Choosing operators to bound an observable: 5 electrons in 4 orbitals of the radical OC1[CH]O1 with its C3–O4 bond stretched to 1.60 Å

The radical C₂H₃O₂ (SMILES OC1[CH]O1, with its heavy atoms numbered from the left), with its C3–O4 bond stretched from 1.37 to 1.60 Å. We keep 5 electrons in 4 localized ROHF/cc-pVDZ orbitals of the doublet, and freeze the other 26. Filled in the mean field: 1 = sp(C3) − p(O4), 2 = p(O4). Half filled: 3 = sp(C3). Empty: 4 = σ*(C3–O4).

Let a_p and b_p remove an up and a down electron from orbital p, and E_pq = a_p†a_q + b_p†b_q. Then H = Σ h_pq E_pq + ½ Σ (pq|rs) (E_pq E_rs − δ_qr E_ps) is defined by these rounded integrals, with h_pq = h_qp and (pq|rs) = (qp|rs) = (rs|pq). Any others are set to zero. That can drop small repulsion integrals, apart from their mean field, which we add to h. With that and the rounding, this H is only a model of the active space. Energies are in millihartree.
h11 = −2698, h22 = −2706, h33 = −1748, h44 = −2004, h12 = −2, h13 = 36, h14 = 250, h23 = −139, h24 = 23, h34 = −95
(11|11) = 622, (11|22) = 597, (11|33) = 349, (11|44) = 518, (22|22) = 718, (22|33) = 316, (22|44) = 487, (33|33) = 585, (33|44) = 478, (44|44) = 603
(12|12) = 29, (13|13) = 13, (14|14) = 107, (23|23) = 29, (24|24) = 18, (34|34) = 33
(11|13) = −17, (11|14) = −92, (11|23) = 51, (11|24) = −7, (11|34) = 31, (22|12) = 2, (22|13) = −23, (22|14) = −120, (22|23) = 85, (22|24) = −9, (22|34) = 27, (33|12) = −8, (33|13) = 28, (33|14) = 76, (33|23) = −48, (33|34) = 2, (44|13) = 5, (44|14) = 14, (44|23) = 2, (44|34) = 13
(12|13) = 2, (12|14) = −2, (12|24) = −11, (12|34) = −8, (13|14) = 21, (13|23) = −11, (13|24) = −4, (13|34) = 11, (14|23) = −43, (14|24) = 4, (14|34) = −7, (23|34) = 4, (24|34) = −3

E₀ is the lowest energy of this finite-basis H for 5 electrons with total spin 1/2. ⟨H⟩ is linear in the moments γ_pq = ⟨E_pq⟩ and Γ(pq|rs) = ⟨E_pq E_rs⟩ − δ_qr γ_ps, the spin-free one- and two-electron reduced density matrices (RDMs). As H is real, we can take the state to be real, with γ_pq = γ_qp and Γ(pq|rs) = Γ(rs|pq) = Γ(qp|sr). Minimizing ⟨H⟩ over all values of the moments that meet a chosen set of necessary conditions is a semidefinite program, and gives a lower bound (the variational 2-RDM method, or bootstrap).

Our operators are the excitations E_pq, the triplet excitations M_pq = √6 b_p†a_q, the singlet pairs S_pq = b_q a_p + b_p a_q, the triplet pairs T_pq = √6 a_q a_p, the hole pairs S† and T†, and c_p = √2 a_p and c†. The square roots only clear fractions. Averaging a state over all directions of its spin leaves γ and Γ unchanged, so we always do so, for trial states too. Then γ and Γ determine the averages of our operators' products. Normal ordering gives
⟨E_pq†E_rs⟩ = δ_pr γ_qs + Γ(qp|rs)
⟨M_pq†M_rs⟩ = 3δ_pr γ_qs − Γ(qp|rs) − 2Γ(qs|rp)
⟨S_pq†S_rs⟩ = Γ(pr|qs) + Γ(ps|qr)
⟨T_pq†T_rs⟩ = Γ(pr|qs) − Γ(ps|qr)
For holes, add 2δ_pq w_rs + 2δ_rs w_pq − δ_ps w_rq − δ_rq w_ps to each Γ(pq|rs), where w = δ − γ.

The N-representability conditions that we impose are:
- Sum rules, two for the number of electrons and one for the total spin: Σ γ_pp = 5, Σ_r Γ(pq|rr) = 4γ_pq and Σ Γ(pq|qp) = −4.
- Box bounds: 0 ≤ γ_pp ≤ 2, 0 ≤ Γ(pp|qq) ≤ 4, and any other γ is within ±1 and Γ within ±2.
- ⟨A†A⟩ ≥ 0 for each single operator A above.
- The square O†O has ⟨O†O⟩ ≥ 0 for every real combination O of the operators in a chosen basis, so that their moment matrix ⟨A†B⟩ is positive semidefinite. It has a block for each type of operator, and the constant 1 counts as type E. Complete blocks give the P (S, T), Q (S†, T†) and G (E, M) conditions.

This H is small enough to diagonalize, so we do that first. To make a trial state, we take the main kets of the exact lowest state, and optimize and round their amplitudes. This trial state, which we don't normalize, gives an upper bound. In its kets, pq creates the singlet pair a_p†b_q† + a_q†b_p†, pp creates a_p†b_p†, and a lone p creates a_p†.
ψ = 200|11 22 3⟩ − 18|22 44 3⟩ − 7|14 33 2⟩ − 6|13 22 4⟩ + 5|11 33 2⟩ + 5|22 33 4⟩ − 3|11 44 3⟩ + 3|33 44 2⟩ − 2|22 44 1⟩ + |12 33 4⟩
Its energy is U ≈ −7612.282, and its correlation energy, counted from its first ket, is 14.3. The orbitals hold 1.98, 2.00, 1.00 and 0.02 electrons. By the gap we mean U minus the lower bound, and by a gain or loss a rise or fall of the lower bound. We also solve with complete blocks beforehand, and use that bound and E₀ to judge our progress and decide when to stop.

We want to bound X = γ33 in the lowest state with this number and spin. It is the number of electrons in orbital 3, and is 1.0042 in ψ. That lowest state has ⟨H⟩ ≤ U, so we add that to the conditions, and find the least and the greatest X that they allow. We start from 41 operators, add 4 by a greedy search for the energy's bound, and drop 12 that add little to it. That gives this basis:
Block E: all but E12, E31, E33, E42 and E43
Block M: M11, M14, M23, M32, M33, M41, M44
Block S: S11, S14, S23, S33, S44
Block S†: all but S12†, S13†, S24† and S34†
Block c†: all but c4†

We first find the interval that complete blocks allow, so that we can stop if ours gets nearly as narrow. At each step we look for single operators or groups of up to three that would rule out the solution at either end, and shortlist them by cheap estimates that use ψ. We try each candidate by solving for both ends again, and keep the one that narrows the interval most per operator. Those that we show or work through are picked afterwards: the winner, the best for each end and for the energy, and a sample that favours the better ones. We give each with the lowest eigenvalue that its block would have at each end's solution, and with what it would gain for the energy's own lower bound. The ends are rounded outwards, and their rises and falls follow from the rounded ends. Choices are made before rounding, and ties or very near ties are broken arbitrarily. Gains, losses and computed bounds follow from the rounded gaps, so a very small gain or loss shows as zero. Moments, matrix entries, weights and other diagnostics are each rounded from unrounded values, so they can disagree in the last digits, or show as zero when small. Numbers are computed in floating point unless they are called proved. Proved bounds are also rounded outwards, and the proof rounds U up. By the minimizer we mean the optimal moments, taken near their analytic centre if they aren't unique.

Step 1. Now 0.932 ≤ X ≤ 1.126, and the gap is 16.71. We try 23 candidates, and show 6.
The solution with the least X has Γ(13|14) = −0.39 (−0.02 in ψ; coefficient 42 in ⟨H⟩, counting every term with this moment), γ11 = 1.95, γ14 = 0.05, γ44 = 0.14, Γ(13|31) = −0.84, Γ(13|34) = −0.20, Γ(14|41) = −0.08, Γ(14|43) = −0.03 and Γ(34|43) = −0.08. For O = E14 + 0.5 E34 + 0.4 E31,
⟨O†O⟩ = [γ44 + Γ(14|41)] + 0.25[γ44 + Γ(34|43)] + 0.16[γ11 + Γ(13|31)] + Γ(14|43) + 0.8Γ(13|14) + 0.4[γ14 + Γ(13|34)] = 0.060 + 0.015 + 0.178 − 0.030 − 0.312 − 0.060 = −0.149, against 0.15 in ψ.
add | eigenvalue at the least X | at the greatest | rise of the least X | fall of the greatest | gain for the energy
E31 | −0.14 | −0.12 | 0.030 | 0.048 | 8.23
E43 | −0.064 | −0.021 | 0.009 | 0.007 | 2.74
M24 | −0.17 | −0.10 | 0.001 | 0.001 | 0.24
S34 | −0.17 | −0.11 | 0.017 | 0.019 | 3.75
S34† | −0.43 | −0.34 | 0.018 | 0.022 | 4.59
T14†, T24† | −0.082 | −0.064 | 0.002 | 0.001 | 0.14
We keep E31, which moves an electron from sp(C3) − p(O4) to sp(C3).

Step 2. Now 0.9624 ≤ X ≤ 1.0777, and the gap is 8.48. We try 21 candidates, and show 6.
The solution with the greatest X has Γ(14|34) = 0.14 (0.01 in ψ; coefficient −14 in ⟨H⟩) and Γ(11|44) = 0.031 (0.006 in ψ). For A = M14, B = M34 and C = M41,
⟨A†A⟩ = 3γ44 − 2Γ(11|44) − Γ(14|41) = 0.071
⟨A†B⟩ = −2Γ(13|44) − Γ(14|43) = 0.047, ⟨B†B⟩ = 3γ44 − 2Γ(33|44) − Γ(34|43) = 0.10
⟨A†C⟩ = −3Γ(14|14) = 0.52, ⟨B†C⟩ = −3Γ(14|34) = −0.42, ⟨C†C⟩ = 3γ11 − 2Γ(11|44) − Γ(14|41) = 5.77
So O = A − 0.8B − 0.1C has ⟨O†O⟩ = −0.054, against 0.021 in ψ.
add | at the least | at the greatest | rise | fall | energy
E43 | −0.10 | −0.036 | 0.0112 | 0.0098 | 2.08
M12 | −0.20 | −0.39 | 0.0051 | 0.0066 | 1.20
M34 | −0.069 | −0.080 | 0.0022 | 0.0063 | 1.10
S12† | −0.22 | −0.38 | 0.0077 | 0.0162 | 1.71
T12†, T14† | −0.19 | −0.30 | 0.0038 | 0.0028 | 0.90
T13†, T24† | −0.015 | 0.075 | 0.0019 | 0.0000 | 0.00
We keep S12†, which puts a singlet pair into sp(C3) − p(O4) and p(O4).

Step 3. Now 0.9701 ≤ X ≤ 1.0615, and the gap is 6.77. We try 22 candidates, and show 7.
The solution with the greatest X has Γ(11|22) = 3.78 (3.95 in ψ) and Γ(12|24) = 0.04 (−0.03 in ψ; coefficient −22 in ⟨H⟩). For A = S12† and B = S24†,
⟨A†A⟩ = 2 − γ11 − γ22 + Γ(11|22) + Γ(12|21) = 0.000
⟨A†B⟩ = −γ14 + Γ(12|24) + Γ(14|22) = 0.058, ⟨B†B⟩ = 2 − γ22 − γ44 + Γ(22|44) + Γ(24|42) = 0.06
So O = A − 0.6B has ⟨O†O⟩ = −0.048, against 0.0009 in ψ.
add | at the least | at the greatest | rise | fall | energy
E12 | −0.040 | −0.052 | 0.0022 | 0.0027 | 0.50
E42 | −0.012 | −0.0076 | 0.0023 | 0.0019 | 0.38
E43 | −0.058 | −0.041 | 0.0076 | 0.0094 | 1.26
S24† | −0.031 | −0.058 | 0.0041 | 0.0135 | 1.04
S34† | −0.035 | −0.081 | 0.0039 | 0.0136 | 1.25
T12†, T34† | −0.0088 | −0.016 | 0.0027 | 0.0042 | 0.62
T13†, T14† | −0.012 | 0.013 | 0.0015 | 0.0000 | 0.23
We keep S24†, which puts a singlet pair into p(O4) and σ*(C3–O4).

Step 4. Now 0.9742 ≤ X ≤ 1.0480, and the gap is 5.73. We try 22 candidates, and show 9.
The solution with the least X has Γ(14|34) = 0.173 (0.01 in ψ; coefficient −14 in ⟨H⟩), γ34 = 0.029 (0.002 in ψ; coefficient −190 in ⟨H⟩), γ33 = 0.974 (1.004 in ψ), γ44 = 0.063, Γ(13|31) = −0.957, Γ(13|34) = −0.109, Γ(13|41) = −0.017, Γ(14|41) = −0.024 and Γ(34|43) = −0.03. For O = E13 − 0.9 E14 + 0.3 E43,
⟨O†O⟩ = [γ33 + Γ(13|31)] + 0.81[γ44 + Γ(14|41)] + 0.09[γ33 + Γ(34|43)] − 1.8[γ34 + Γ(13|41)] + 0.6Γ(13|34) − 0.54Γ(14|34) = 0.017 + 0.032 + 0.085 − 0.022 − 0.065 − 0.093 = −0.046, against 0.081 in ψ.
add | at the least | at the greatest | rise | fall | energy
E43 | −0.046 | −0.025 | 0.0052 | 0.0057 | 0.73
M22 | −0.0075 | −0.0040 | 0.0003 | 0.0006 | 0.02
M24 | −0.026 | −0.015 | 0.0007 | 0.0001 | 0.20
M43 | −0.093 | −0.046 | 0.0035 | 0.0028 | 0.34
S13 | −0.11 | −0.054 | 0.0021 | 0.0026 | 0.27
S34 | −0.030 | −0.0072 | 0.0008 | 0.0000 | 0.03
S13† | −0.083 | −0.095 | 0.0029 | 0.0068 | 0.72
S34† | −0.034 | −0.042 | 0.0025 | 0.0056 | 0.98
T12†, T34† | −0.011 | −0.015 | 0.0030 | 0.0040 | 0.64
We keep E43, which moves an electron from sp(C3) to σ*(C3–O4).

Step 5. Now 0.9794 ≤ X ≤ 1.0423, and the gap is 5.00. We try 24 candidates, and show 5.
The solution with the greatest X has Γ(11|22) = 3.84 (3.95 in ψ) and Γ(14|23) = 0.16 (0.07 in ψ; coefficient −86 in ⟨H⟩). For A = S12†, B = S11† and C = S34†,
⟨A†A⟩ = 2 − γ11 − γ22 + Γ(11|22) + Γ(12|21) = 0.003
⟨A†B⟩ = −2γ12 + 2Γ(11|12) = 0.003, ⟨B†B⟩ = 4 − 4γ11 + 2Γ(11|11) = 0.03
⟨A†C⟩ = Γ(13|24) + Γ(14|23) = 0.121, ⟨B†C⟩ = 2Γ(13|14) = −0.11, ⟨C†C⟩ = 2 − γ33 − γ44 + Γ(33|44) + Γ(34|43) = 0.93
So O = A − 0.4B − 0.2C has ⟨O†O⟩ = −0.023, against 0.023 in ψ.
add | at the least | at the greatest | rise | fall | energy
M22 | −0.0089 | −0.0054 | 0.0007 | 0.0008 | 0.03
M43 | −0.0010 | −0.0011 | 0.0002 | 0.0001 | 0.03
S34 | −0.023 | −0.0061 | 0.0016 | 0.0000 | 0.03
S34† | −0.032 | −0.034 | 0.0028 | 0.0050 | 0.91
T12†, T34† | −0.0093 | −0.014 | 0.0031 | 0.0039 | 0.68
We keep S34†, which puts a singlet pair into sp(C3) and σ*(C3–O4).

Step 6. Now 0.9822 ≤ X ≤ 1.0373, and the gap is 4.09. We try 24 candidates, and show 10.
The solution with the greatest X has Γ(11|23) = −0.22 (−0.05 in ψ; coefficient 102 in ⟨H⟩). For A = S12† and B = S13†,
⟨A†A⟩ = 2 − γ11 − γ22 + Γ(11|22) + Γ(12|21) = 0.007
⟨A†B⟩ = −γ23 + Γ(11|23) + Γ(12|31) = −0.034, ⟨B†B⟩ = 2 − γ11 − γ33 + Γ(11|33) + Γ(13|31) = 0.006
So O = A + B has ⟨O†O⟩ = −0.055, against 0.0059 in ψ.
add | at the least | at the greatest | rise | fall | energy
E42 | −0.0067 | −0.0057 | 0.0016 | 0.0024 | 0.42
M13 | −0.038 | −0.0080 | 0.0018 | 0.0005 | 0.21
M21 | −0.031 | −0.0025 | 0.0005 | 0.0004 | 0.42
M31 | −0.0040 | −0.0033 | 0.0007 | 0.0008 | 0.18
S22 | −0.0071 | −0.0053 | 0.0002 | 0.0007 | 0.10
S24 | −0.0051 | −0.00031 | 0.0003 | 0.0000 | 0.01
S34 | −0.018 | −0.0031 | 0.0008 | 0.0000 | 0.05
S13† | −0.038 | −0.053 | 0.0028 | 0.0062 | 0.78
T12†, T34† | −0.010 | −0.017 | 0.0038 | 0.0053 | 0.94
T14†, T23†, T24† | −0.044 | −0.0063 | 0.0022 | 0.0003 | 0.45
We keep S13†, which puts a singlet pair into sp(C3) − p(O4) and sp(C3).

Step 7. Now 0.9850 ≤ X ≤ 1.0311, and the gap is 3.31. We try 22 candidates, and show 9.
The solution with the greatest X has Γ(11|22) = 3.87 (3.95 in ψ) and Γ(12|21) = −1.93 (−1.97 in ψ; coefficient 29 in ⟨H⟩). For A = T12† and B = T34†,
⟨A†A⟩ = 6 − 3γ11 − 3γ22 + Γ(11|22) − Γ(12|21) = 0
⟨A†B⟩ = Γ(13|24) − Γ(14|23) = −0.23, ⟨B†B⟩ = 6 − 3γ33 − 3γ44 + Γ(33|44) − Γ(34|43) = 2.87
So O = A + 0.1B has ⟨O†O⟩ = −0.017, against 0.013 in ψ.
add | at the least | at the greatest | rise | fall | energy
E42 | −0.0062 | −0.0046 | 0.0011 | 0.0014 | 0.19
M13 | −0.021 | −0.0016 | 0.0006 | 0.0001 | 0.10
M31 | −0.0047 | −0.0045 | 0.0008 | 0.0009 | 0.14
M34 | −0.0026 | −0.010 | 0.0001 | 0.0014 | 0.20
M42 | −0.00047 | 0 | 0.0000 | 0.0000 | 0.00
S22 | −0.0069 | −0.0050 | 0.0004 | 0.0008 | 0.11
S34 | −0.010 | −0.0056 | 0.0006 | 0.0004 | 0.06
T12†, T24† | −0.0086 | −0.017 | 0.0017 | 0.0074 | 0.51
T12†, T34† | −0.011 | −0.019 | 0.0039 | 0.0068 | 0.91
We keep T12† and T34†.

Step 8. Now 0.9889 ≤ X ≤ 1.0243, and the gap is 2.397. We try 22 candidates, and show 9.
The solution with the greatest X has γ11 = 1.969 (1.978 in ψ) and Γ(14|41) = 0.007 (0.001 in ψ; coefficient 107 in ⟨H⟩). For A = M44, B = M11 and C = M34,
⟨A†A⟩ = 3γ44 − 3Γ(44|44) = 0.031
⟨A†B⟩ = −Γ(11|44) − 2Γ(14|41) = −0.0276, ⟨B†B⟩ = 3γ11 − 3Γ(11|11) = 0.028
⟨A†C⟩ = −3Γ(34|44) = −0.022, ⟨B†C⟩ = −Γ(11|34) − 2Γ(13|41) = −0.005, ⟨C†C⟩ = 3γ44 − 2Γ(33|44) − Γ(34|43) = 0.041
So O = A + 0.9B + 0.6C has ⟨O†O⟩ = −0.013, against 0.016 in ψ.
add | at the least | at the greatest | rise | fall | energy
M12 | −0.0011 | −0.0018 | 0.0001 | 0.0002 | 0.003
M34 | −0.0014 | −0.012 | 0.0000 | 0.0019 | 0.169
S13 | −0.0012 | −0.0014 | 0.0001 | 0.0002 | 0.017
S24 | −0.011 | −0.0013 | 0.0002 | 0.0001 | 0.004
S24, S34 | −0.012 | −0.011 | 0.0004 | 0.0006 | 0.021
T13† | −0.018 | −0.013 | 0.0022 | 0.0022 | 0.252
T13†, T14†, T24† | −0.027 | −0.021 | 0.0047 | 0.0060 | 0.744
T13†, T23† | −0.018 | −0.028 | 0.0026 | 0.0052 | 0.481
T14†, T23†, T24† | −0.030 | −0.022 | 0.0019 | 0.0042 | 0.549
We keep T13†, which puts a triplet pair into sp(C3) − p(O4) and sp(C3).

Step 9. Now 0.9911 ≤ X ≤ 1.0221, and the gap is 2.145. We try 20 candidates, and show 9.
The solution with the greatest X has γ12 = 0.023 (0.001 in ψ; coefficient −4 in ⟨H⟩) and γ33 = 1.022 (1.004 in ψ). For A = T23† and B = T13†,
⟨A†A⟩ = 6 − 3γ22 − 3γ33 + Γ(22|33) − Γ(23|32) = 0
⟨A†B⟩ = −3γ12 + Γ(12|33) − Γ(13|32) = −0.042, ⟨B†B⟩ = 6 − 3γ11 − 3γ33 + Γ(11|33) − Γ(13|31) = 0.04
So O = A + 0.7B has ⟨O†O⟩ = −0.039, against 0.013 in ψ.
add | at the least | at the greatest | rise | fall | energy
E42 | −0.0049 | −0.0034 | 0.0008 | 0.0013 | 0.126
M24 | −0.039 | −0.049 | 0.0008 | 0.0023 | 0.309
S13, S24, S34 | −0.023 | −0.019 | 0.0010 | 0.0019 | 0.183
S22 | −0.0069 | −0.0046 | 0.0003 | 0.0006 | 0.061
S22, S24, S34 | −0.026 | −0.018 | 0.0011 | 0.0018 | 0.170
S24, S34 | −0.021 | −0.015 | 0.0008 | 0.0012 | 0.110
S34 | −0.0083 | −0.0055 | 0.0004 | 0.0005 | 0.036
T23† | −0.014 | −0.032 | 0.0004 | 0.0030 | 0.229
T24† | −0.0090 | −0.0045 | 0.0015 | 0.0015 | 0.184
We keep T23†, which puts a triplet pair into p(O4) and sp(C3).

Step 10. Now 0.9915 ≤ X ≤ 1.0191, and the gap is 1.916. We try 19 candidates, and show 7.
The solution with the least X has γ44 = 0.038 (0.022 in ψ). For A = T24† and B = T13†,
⟨A†A⟩ = 6 − 3γ22 − 3γ44 + Γ(22|44) − Γ(24|42) = 0
⟨A†B⟩ = Γ(12|34) − Γ(14|32) = 0.013, ⟨B†B⟩ = 6 − 3γ11 − 3γ33 + Γ(11|33) − Γ(13|31) = 0.026
So O = A − 0.4B has ⟨O†O⟩ = −0.0062, against 0.0019 in ψ.
add | at the least | at the greatest | rise | fall | energy
M24 | −0.022 | −0.012 | 0.0006 | 0.0003 | 0.119
M31 | −0.0038 | −0.0039 | 0.0005 | 0.0010 | 0.081
M43 | −0.00010 | −0.00030 | 0.0000 | 0.0000 | 0.005
S13, S22, S34 | −0.012 | −0.0057 | 0.0008 | 0.0006 | 0.062
S22 | −0.0055 | −0.0038 | 0.0002 | 0.0005 | 0.048
T14† | −0.024 | −0.011 | 0.0011 | 0.0006 | 0.168
T24† | −0.0083 | −0.0030 | 0.0013 | 0.0008 | 0.117
We keep T24†, which puts a triplet pair into p(O4) and σ*(C3–O4).

Step 11. Now 0.9928 ≤ X ≤ 1.0183, and the gap is 1.799. We try 16 candidates, and show 8.
The solution with the least X has γ44 = 0.037 (0.022 in ψ) and Γ(22|33) = 1.977 (2.001 in ψ). For A = T14† and B = T23†,
⟨A†A⟩ = 6 − 3γ11 − 3γ44 + Γ(11|44) − Γ(14|41) = 0
⟨A†B⟩ = Γ(12|43) − Γ(13|42) = 0.0069, ⟨B†B⟩ = 6 − 3γ22 − 3γ33 + Γ(22|33) − Γ(23|32) = 0.000
So O = A − B has ⟨O†O⟩ = −0.014, against 0.0048 in ψ.
add | at the least | at the greatest | rise | fall | energy
E12 | −0.00093 | −0.00035 | 0.0002 | 0.0001 | 0.032
E42 | −0.0023 | −0.0023 | 0.0006 | 0.0008 | 0.102
M13 | −0.0018 | −0.00029 | 0.0001 | 0.0000 | 0.002
M24 | −0.0079 | −0.011 | 0.0006 | 0.0002 | 0.104
M31 | −0.0040 | −0.0030 | 0.0007 | 0.0007 | 0.078
M34 | −0.00036 | −0.0023 | 0.0001 | 0.0003 | 0.057
S13, S22, S24 | −0.0068 | −0.0052 | 0.0004 | 0.0005 | 0.060
T14† | −0.013 | −0.012 | 0.0015 | 0.0010 | 0.231
We keep T14†, which puts a triplet pair into sp(C3) − p(O4) and σ*(C3–O4).

Step 12. Now 0.9943 ≤ X ≤ 1.0173, and the gap is 1.568. We try 19 candidates, and show 9.
The solution with the greatest X has Γ(44|44) = 0.023 (0.017 in ψ) and Γ(14|41) = 0.006 (0.001 in ψ; coefficient 107 in ⟨H⟩). For A = M44, B = M11 and C = M24,
⟨A†A⟩ = 3γ44 − 3Γ(44|44) = 0.0167
⟨A†B⟩ = −Γ(11|44) − 2Γ(14|41) = −0.01937, ⟨B†B⟩ = 3γ11 − 3Γ(11|11) = 0.0225
⟨A†C⟩ = −3Γ(24|44) = 0.0026, ⟨B†C⟩ = −Γ(11|24) − 2Γ(12|41) = 0.0020, ⟨C†C⟩ = 3γ44 − 2Γ(22|44) − Γ(24|42) = 0.017
So O = A + 0.9B − 0.2C has ⟨O†O⟩ = −0.0010, against 0.012 in ψ.
add | at the least | at the greatest | rise | fall | energy
E12 | −0.0010 | −0.00052 | 0.0003 | 0.0003 | 0.101
E42 | −0.0011 | −0.0016 | 0.0003 | 0.0006 | 0.052
M13, M21, M31 | −0.0044 | −0.0033 | 0.0007 | 0.0006 | 0.102
M21 | −0.0010 | −0.0023 | 0.0002 | 0.0003 | 0.039
M24 | −0.00076 | −0.0027 | 0.0001 | 0.0002 | 0.031
M24, M42, M43 | −0.0033 | −0.0051 | 0.0002 | 0.0004 | 0.107
M31 | −0.0029 | −0.0029 | 0.0005 | 0.0005 | 0.074
M43 | −0.00043 | −0.00029 | 0.0001 | 0.0000 | 0.005
S12 | −0.000002 | −0.00010 | 0.0000 | 0.0000 | 0.002
We keep M31, which moves an electron from sp(C3) − p(O4) to sp(C3) and flips its spin.

Step 13. Now 0.9948 ≤ X ≤ 1.0168, and the gap is 1.494. We try 21 candidates, and show 8.
The solution with the greatest X has Γ(44|44) = 0.023 (0.017 in ψ) and Γ(14|41) = 0.005 (0.001 in ψ; coefficient 107 in ⟨H⟩). For A = M44, B = M11, C = M21 and D = M31,
⟨A†A⟩ = 3γ44 − 3Γ(44|44) = 0.01563
⟨A†B⟩ = −Γ(11|44) − 2Γ(14|41) = −0.01930, ⟨B†B⟩ = 3γ11 − 3Γ(11|11) = 0.02466
⟨A†C⟩ = −Γ(12|44) − 2Γ(14|42) = −0.00634, ⟨B†C⟩ = −3Γ(11|12) = 0.0009, ⟨C†C⟩ = 3γ11 − 2Γ(11|22) − Γ(12|21) = 0.0382
⟨A†D⟩ = −Γ(13|44) − 2Γ(14|43) = 0.003, ⟨B†D⟩ = −3Γ(11|13) = −0.032, ⟨C†D⟩ = −2Γ(11|23) − Γ(12|31) = 0.255, ⟨D†D⟩ = 3γ11 − 2Γ(11|33) − Γ(13|31) = 2.92
So O = A + 0.75B + 0.2C − 0.01D has ⟨O†O⟩ = −0.00049, against 0.010 in ψ.
add | at the least | at the greatest | rise | fall | energy
E12 | −0.0010 | −0.00051 | 0.0003 | 0.0002 | 0.098
E42 | −0.0012 | −0.0016 | 0.0004 | 0.0005 | 0.048
M13 | −0.0010 | −0.000009 | 0.0001 | 0.0000 | 0.009
M13, M24, M42 | −0.0039 | −0.0039 | 0.0004 | 0.0003 | 0.110
M21 | −0.00026 | −0.00055 | 0.0000 | 0.0000 | 0.007
M24, M42, M43 | −0.0027 | −0.0065 | 0.0004 | 0.0009 | 0.170
M34 | 0 | −0.0016 | 0.0000 | 0.0002 | 0.017
S12 | −0.000001 | −0.00012 | 0.0000 | 0.0000 | 0.001
We keep E42, which moves an electron from p(O4) to σ*(C3–O4).

Step 14. Now 0.9952 ≤ X ≤ 1.0163, and the gap is 1.446. We try 20 candidates, and show 10.
The solution with the least X has Γ(13|34) = −0.13 (−0.06 in ψ; coefficient 22 in ⟨H⟩) and Γ(34|43) = −0.018 (−0.013 in ψ; coefficient 33 in ⟨H⟩). For A = E21, B = E34, C = E12 and D = E31,
⟨A†A⟩ = γ11 + Γ(12|21) = 0.00340
⟨A†B⟩ = Γ(12|34) = 0.002996, ⟨B†B⟩ = γ44 + Γ(34|43) = 0.01535
⟨A†C⟩ = Γ(12|12) = 0.00452, ⟨B†C⟩ = Γ(12|43) = −0.00044, ⟨C†C⟩ = γ22 + Γ(12|21) = 0.0241
⟨A†D⟩ = Γ(12|31) = 0.00835, ⟨B†D⟩ = γ14 + Γ(13|34) = −0.0977, ⟨C†D⟩ = Γ(12|13) = −0.0010, ⟨D†D⟩ = γ11 + Γ(13|31) = 1.002
So O = A − 0.66B − 0.2C − 0.07D has ⟨O†O⟩ = −0.00014, against 0.0013 in ψ.
add | at the least | at the greatest | rise | fall | energy
E12 | −0.00059 | −0.00029 | 0.0001 | 0.0002 | 0.078
M12 | −0.000001 | −0.000004 | 0.0000 | 0.0000 | 0.000
M13, M24, M42 | −0.0031 | −0.0036 | 0.0002 | 0.0004 | 0.111
M22 | −0.00018 | −0.000008 | 0.0000 | 0.0000 | 0.006
M24 | −0.00021 | −0.0013 | 0.0000 | 0.0001 | 0.002
M24, M42, M43 | −0.0020 | −0.0052 | 0.0001 | 0.0008 | 0.154
M34 | −0.000053 | −0.0017 | 0.0000 | 0.0004 | 0.024
M43 | −0.00040 | −0.000064 | 0.0000 | 0.0001 | 0.005
S13 | −0.000058 | −0.00052 | 0.0000 | 0.0001 | 0.004
S34 | −0.0011 | −0.00020 | 0.0000 | 0.0001 | 0.000
We keep E12, which moves an electron from p(O4) to sp(C3) − p(O4).

Step 15. Now 0.9953 ≤ X ≤ 1.0161, and the gap is 1.368. We try 20 candidates, and show 6.
The solution with the greatest X has Γ(22|44) = 0.048 (0.040 in ψ) and Γ(14|23) = 0.108 (0.073 in ψ; coefficient −86 in ⟨H⟩). For A = M24, B = M31, C = M43 and D = M42,
⟨A†A⟩ = 3γ44 − 2Γ(22|44) − Γ(24|42) = 0.0144
⟨A†B⟩ = −Γ(13|24) − 2Γ(14|23) = −0.184, ⟨B†B⟩ = 3γ11 − 2Γ(11|33) − Γ(13|31) = 2.92
⟨A†C⟩ = −3Γ(24|34) = −0.084, ⟨B†C⟩ = −3Γ(13|43) = 0.00, ⟨C†C⟩ = 3γ33 − 2Γ(33|44) − Γ(34|43) = 3.00
⟨A†D⟩ = −3Γ(24|24) = 0.146, ⟨B†D⟩ = −2Γ(12|43) − Γ(13|42) = 0.00, ⟨C†D⟩ = 3γ23 − 2Γ(23|44) − Γ(24|43) = −0.24, ⟨D†D⟩ = 3γ22 − 2Γ(22|44) − Γ(24|42) = 5.88
So O = A + 0.06B + 0.03C − 0.02D has ⟨O†O⟩ = −0.0027, against 0.0047 in ψ.
add | at the least | at the greatest | rise | fall | energy
M24 | −0.00019 | −0.0017 | 0.0000 | 0.0001 | 0.006
M24, M42, M43 | −0.0021 | −0.0054 | 0.0002 | 0.0007 | 0.112
M34 | −0.00015 | −0.0020 | 0.0001 | 0.0004 | 0.027
M43 | −0.00054 | −0.000072 | 0.0001 | 0.0000 | 0.005
S22 | −0.00019 | −0.0019 | 0.0001 | 0.0002 | 0.023
S34 | −0.0011 | −0.00030 | 0.0001 | 0.0000 | 0.001
We keep M34, which moves an electron from σ*(C3–O4) to sp(C3) and flips its spin.

Step 16. Now 0.9954 ≤ X ≤ 1.0157, and the gap is 1.341. We try 18 candidates, and show 6.
The solution with the least X has Γ(13|41) = 0.028 (0.000 in ψ; coefficient 42 in ⟨H⟩). For A = M21, B = M11, C = M12 and D = M34,
⟨A†A⟩ = 3γ11 − 2Γ(11|22) − Γ(12|21) = 0.00572
⟨A†B⟩ = −3Γ(11|12) = 0.00360, ⟨B†B⟩ = 3γ11 − 3Γ(11|11) = 0.0167
⟨A†C⟩ = −3Γ(12|12) = −0.01280, ⟨B†C⟩ = 3γ12 − 3Γ(11|12) = 0.0037, ⟨C†C⟩ = 3γ22 − 2Γ(11|22) − Γ(12|21) = 0.0672
⟨A†D⟩ = −Γ(12|34) − 2Γ(14|32) = 0.01178, ⟨B†D⟩ = −Γ(11|34) − 2Γ(13|41) = 0.0013, ⟨C†D⟩ = −Γ(12|43) − 2Γ(13|42) = 0.0010, ⟨D†D⟩ = 3γ44 − 2Γ(33|44) − Γ(34|43) = 0.0557
So O = A − 0.2B + 0.2C − 0.2D has ⟨O†O⟩ = −0.00024, against 0.0031 in ψ.
add | at the least | at the greatest | rise | fall | energy
M12, M13, M21 | −0.0036 | −0.00059 | 0.0002 | 0.0000 | 0.083
M12, M21 | −0.0017 | −0.000031 | 0.0000 | 0.0000 | 0.036
M13, M24, M42 | −0.0032 | −0.0025 | 0.0002 | 0.0005 | 0.104
M24, M42 | −0.0019 | −0.0022 | 0.0000 | 0.0004 | 0.088
M24, M42, M43 | −0.0023 | −0.0044 | 0.0002 | 0.0009 | 0.137
S12 | −0.000001 | −0.000025 | 0.0000 | 0.0000 | 0.000
We keep M24, M42 and M43.

We have added 19 operators. We stop here, because little is left to gain in this way. A greedy search for the energy's bound, in which we allow larger groups, would have added the same ones.
basis | least X | greatest X | energy's gap
chosen for X | 0.9956 | 1.0148 | 1.204
complete | 0.9962 | 1.0144 | 1.165

For a proof, we bound H + fX from below with our basis, where 1/|f| is about the multiplier of the energy condition at each end. The certificates, rounded to rational numbers and verified in exact arithmetic, prove that in every state with this number and spin:
⟨H⟩ + 240X ≥ −7373.336, so ⟨H⟩ ≤ −7612.281 gives X ≥ 0.9956.
⟨H⟩ − 160X ≥ −7774.642, so ⟨H⟩ ≤ −7612.281 gives X ≤ 1.0148.
So we have proved 0.9956 ≤ X ≤ 1.0148 in the lowest state of this H with this number and spin. The exact state from our earlier diagonalization has X ≈ 1.0046.